Lehmann's bounds on three ¹T₂ levels of He₄⁶⁺ (regular tetrahedron, R = 2 bohr)

Two electrons move in the continuum around fixed nuclei: He(1), He(2), He(3) and He(4) form a regular tetrahedron of edge R, where R = 2. In atomic units Ĥ = h₁ + h₂ + 1/r₁₂, with h = −∇²/2 − 2/r_He(1) − 2/r_He(2) − 2/r_He(3) − 2/r_He(4). Energies omit the nuclear repulsion, 6·4/2 = 12. The point group is Td, with He(1) at (0.71, 0.71, 0.71), He(2) at (−0.71, −0.71, 0.71), He(3) at (0.71, −0.71, −0.71) and He(4) at (−0.71, 0.71, −0.71). In the sector ¹T₂ (transforming like z), the levels are E₀ ≤ E₁ ≤ …, with each multiplet counted once. Enclose the lowest few together.

Energy bounds are rounded outwards (lower ones and ρ down, upper ones up), and certified gaps are rounded up. Heights above E₀ and their percentages come from the printed bounds.

The states of h below −1.58 are counted by the eigenvalues above 1 of its Birman–Schwinger kernel. Expanding that in 2024 Sturmians, with a bound on the rest, shows that eigenvalue number 27 is at most 0.966, so there are only 26: 4×a₁ + 5×t₂ + 2×e + t₁. Gaussian orbitals |i⟩ approximate those, and 2×a₁ + t₂ + e more allow for correlation. Bounds on their residuals prove h ≥ Σ eᵢ|i⟩⟨i| − 1.58(1 − P), where P projects on all 33. These are the main ones used below, with their radius about the centre of charge and their e:

orbital | √⟨r²⟩ | e
1a₁ | 1.19 | −5.612
1t₂ | 1.40 | −4.801
2t₂ | 1.76 | −3.070
2a₁ | 1.84 | −3.039
1e | 1.9 | −2.780
3t₂ | 2.6 | −2.316

Without repulsion a configuration has its bare energy, the sum of its e. A state with an electron outside P is only known to lie above −5.612 − 1.58 = −7.192, a ceiling on every bound from these orbitals. Bazley's projection restores part of the repulsion: by Cauchy–Schwarz, 1/r₁₂ is at least the operator that is (Q r₁₂ Q)⁻¹ on a set Q of configurations and 0 elsewhere, so that replacement lowers every level.

Alone in Q, a configuration is lifted by 1/⟨r₁₂⟩, which is less than its true ⟨1/r₁₂⟩, while the others stay at their bare energies. The lowest few are:

sector | configuration | bare | ⟨r₁₂⟩ | bare + 1/⟨r₁₂⟩ | ⟨1/r₁₂⟩
¹T₂ | 1a₁ 1t₂ | −5.612 − 4.801 = −10.413 | 1.440 | −9.72 | 0.948
¹T₂ | (1t₂)² | −4.801 − 4.801 = −9.602 | 1.606 | −8.98 | 0.930
¹T₂ | 1a₁ 2t₂ | −5.612 − 3.070 = −8.682 | 1.940 | −8.17 | 0.671
¹T₂ | 1a₁ 3t₂ | −5.612 − 2.316 = −7.928 | 2.715 | −7.56 | 0.477
¹T₂ | 1t₂ 2t₂ | −4.801 − 3.070 = −7.871 | 2.117 | −7.40 | 0.634
¹T₂ | 1t₂ 2a₁ | −4.801 − 3.039 = −7.840 | 2.044 | −7.35 | 0.656
¹T₂ | 1t₂ 1e | −4.801 − 2.780 = −7.581 | 2.119 | −7.11 | 0.618

That projection supplies a ρ ≤ Eₙ. Take the lowest n Ritz functions ψ of K correlated Gaussians, with upper bounds λ and residuals r = (Ĥ − λ)ψ. If their matrix of (Ĥ − x)(Ĥ − ρ) has k negative eigenvalues, then at least k levels lie between x and ρ, so Eₙ₋ₖ > x. That is Lehmann's bound. Even with half its kinetic energy, h is certified to stay above −8.4. So with T the electrons' kinetic energy and any s > 0, Ĥ + c ≥ (T + s)/2 for c = 16.8 + s/2. Dividing the product by Ĥ + c gives a weighted bound, in which (ρ + c)μ takes the place of ‖r‖² when x is near λ, for a certified μ ≥ 2⟨r|(T + s)⁻¹|r⟩. For comparison, "one by one" estimates the gap from applying that to single functions from the top down, each taking as its ρ the better of the result for the level above and Bazley's bound on it.

¹T₂ has 6·6 (a₁⊗t₂) + 6·7/2 (t₂⊗t₂) + 6·3 (t₂⊗e) + 6·1 (t₂⊗t₁) + 3·1 (e⊗t₁) + 1·2/2 (t₁⊗t₁) = 85 configurations. With Q made from the lowest orbitals:

orbitals | size of Q | E₀ ≥ | E₁ ≥ | E₂ ≥ | E₃ ≥
4 | 2 | −9.709 | −8.844 | −8.682 | −7.928
7 | 5 | −9.702 | −8.829 | −8.137 | −7.928
8 | 7 | −9.701 | −8.819 | −8.135 | −7.928
11 | 11 | −9.694 | −8.804 | −8.123 | −7.928
20 | 32 | −9.682 | −8.786 | −8.112 | −7.552
26 | 53 | −9.679 | −8.781 | −8.101 | −7.546
30 | 72 | −9.675 | −8.764 | −8.089 | −7.542
33 | 85 | −9.672 | −8.762 | −8.088 | −7.539

Take n = 3, ρ = −7.539, s = 5 and c = 19.3. In brackets is each Ritz value's gap to its weighted lower bound, with both rounded outwards:

K | λ₀ | λ₁ | λ₂ | seconds
6 | −9.561 (3.578) | −8.569 (1.825) | −7.840 (2.336) | 0.6
12 | −9.610 (0.386) | −8.626 (1.211) | −7.976 (1.317) | 1.2
24 | −9.628 (0.081) | −8.660 (0.165) | −8.032 (0.602) | 3.5
48 | −9.635 (0.014) | −8.667 (0.036) | −8.046 (0.155) | 11
96 | −9.6361 (0.0032) | −8.6689 (0.0084) | −8.049 (0.033) | 39
192 | −9.63629 (0.00058) | −8.6692 (0.0015) | −8.0501 (0.0045) | 160

At K = 192, the certified gaps compare with the estimates from the matrix's diagonal alone:

level | ‖r‖²/(ρ − λ) | unweighted gap | μ(ρ + c)/(ρ − λ) | weighted gap | one by one
E₀ | 0.425/2.09729 ≈ 0.20 | 0.21 | 0.000101·11.761/2.09729 ≈ 0.00057 | 0.00058 | 0.0011
E₁ | 0.444/1.1302 ≈ 0.39 | 0.41 | 0.000140·11.761/1.1302 ≈ 0.0015 | 0.0015 | 0.0026
E₂ | 0.400/0.5111 ≈ 0.78 | 0.77 | 0.000191·11.761/0.5111 ≈ 0.0044 | 0.0045 | 0.0044

level | leading configurations (uncertified) | best enclosure | height above E₀
E₀ | 1a₁ 1t₂ 86%, (1t₂)² 12% | [−9.63687, −9.63629] | —
E₁ | (1t₂)² 80%, 1a₁ 1t₂ 11% | [−8.6707, −8.6692] | [0.96559, 0.96767] (±0.11%)
E₂ | 1a₁ 2t₂ 90% | [−8.0546, −8.0501] | [1.58169, 1.58677] (±0.16%)